Free energy of a mixed-spin Heisenberg cluster of six sites

Quantum spins a, b, e, f of size 1 and c, d of size 1/2 have H = ΣJ S·S′ = a·c + b·c + b·d + d·e + 2 (a·f + c·d + e·f). With ħ and Boltzmann's constant 1, bound F = −T ln Z at T = 2.

Bounds are rounded outwards (lower ones down, upper ones up), and the gaps between them come from the printed numbers.

There are 3⁴ × 2² = 324 states. With X = S(S + 1) = 2 and 3/4, the means mₙ of Hⁿ over them are m₁ = 0, m₂ = ΣJ²XX′/3 = (4×(3/4)×2 + 2×4×2² + 4×(3/4)²)/3 = 161/12 and, with one triangle, bcd, m₃ = (2/3)ΣΠ(JX) − ΣJ³XX′/6 = (2/3)(9/4) − (149/2)/6 = −131/12. Exact integer traces give the next ones as 59249/144, −3565/4, 9956863/576, −35564543/576.

Adding angular momenta, c·(a + b) ≥ −3/2, 2 f·(a + e) ≥ −6, d·(b + e) ≥ −3/2 and 2 c·d ≥ −3/2, so H ≥ −21/2. Parallel spins give the ceiling 13/2.

Z/324 is the mean over the spectrum of φ(x) = exp(−(1/2)x), whose derivatives alternate in sign. A Gauss, Radau or Lobatto rule replaces the spectrum by a few weighted nodes with the same first K moments. It fixes none, one or both of those two ends as nodes, and the others are the roots of an orthogonal polynomial. By Hermite's remainder it overestimates Z if it has a node at −21/2, and otherwise underestimates it.
K = 2: Radau gives (23/212) φ(−21/2) + (189/212) φ(23/18) ≈ 20.675 + 0.471, so F ≥ −17.665.
   Radau gives (507/668) φ(−161/78) + (161/668) φ(13/2) ≈ 2.130 + 0.009, so F ≤ −13.082.
K = 3: Lobatto gives 0.05052 φ(−21/2) + 0.7749 φ(−513/658) + 0.1746 φ(13/2) ≈ 9.63 + 1.14 + 0.01, so F ≥ −16.317.
   Gauss, from the roots of 1932x² + 1572x − 25921, gives 0.44480 φ(−4.0922) + 0.5552 φ(3.279) ≈ 3.442 + 0.108, so F ≤ −14.095.
K = 4: Radau, from the roots of 511728x² − 593166x − 5575715, gives 0.022603 φ(−21/2) + 0.53780 φ(−2.7718) + 0.4396 φ(3.931) ≈ 4.3074 + 2.1504 + 0.0616, so F ≥ −15.312.
   Radau, from the roots of 98886x² + 392937x − 681736, gives 0.28238 φ(−5.2795) + 0.6110 φ(1.306) + 0.1066 φ(13/2) ≈ 3.956 + 0.318 + 0.004, so F ≤ −14.468.
K = 5: Lobatto, from the roots of x² + 2.0842x − 8.3673, gives 0.0115996 φ(−21/2) + 0.37002 φ(−4.1167) + 0.5315 φ(2.033) + 0.08690 φ(13/2) ≈ 2.210 + 2.898 + 0.192 + 0.003, so F ≥ −14.899.
   Gauss, from the roots of x³ + 1.8422x² − 29.168x − 13.799, gives 0.1774 φ(−6.193) + 0.5422 φ(−0.4630) + 0.2804 φ(4.813) ≈ 3.924 + 0.683 + 0.025, so F ≤ −14.627.
K = 6: Radau, from the roots of x³ − 0.43095x² − 26.533x + 10.968, gives 0.0062586 φ(−21/2) + 0.25293 φ(−5.143) + 0.5175 φ(0.4133) + 0.22336 φ(5.161) ≈ 1.193 + 3.310 + 0.421 + 0.017, so F ≥ −14.757.
   Radau, from the roots of x³ + 5.74407x² − 13.6636x − 40.6995, gives 0.11402 φ(−6.8706) + 0.43124 φ(−1.935) + 0.38911 φ(3.061) + 0.065627 φ(13/2) ≈ 3.539 + 1.135 + 0.084 + 0.003, so F ≤ −14.682.

Twenty traces took 0.06 s. Gaps are relative to −T ln 324 − F, which is 3.14 at the last row's midpoint, and K = 11 is skipped.
K | F ≥ | F ≤ | gap
6 | −14.757 | −14.682 | 2.4%
7 | −14.711 | −14.695 | 0.51%
8 | −14.7016 | −14.6983 | 0.11%
9 | −14.69937 | −14.69885 | 0.017%
10 | −14.699058 | −14.698971 | 0.0028%
12 | −14.6989970 | −14.6989948 | 7.0×10⁻⁵%
For the lower bound at K = 6, the bond-by-bond floor −27/2 gives −14.827, and the floor −8.34 from a certified diagonalization gives −14.719.

The susceptibility has χT = tr M²e^(−H/T)/Z, with M = ΣSᶻ. The same rules bound that trace, on the spectrum weighted by M², and it is divided by the opposite bound on Z. The mean of M² over all states is ΣX/3 = 19/6, that of M²H is (2/9)ΣJXX′ = 185/36, and higher powers of H give 10135/216, 6499/48, 1206215/864, 7366955/1728. With K = 12:
T | F ≥ | F ≤ | χT ≥ | χT ≤
8 | −47.102 | −47.101 | 2.570 | 2.571
4 | −24.822 | −24.821 | 2.096 | 2.097
2 | −14.699 | −14.698 | 1.521 | 1.522
1 | −10.676 | −10.674 | 1.122 | 1.126
1/2 | −9.29 | −9.17 | 0.73 | 1.25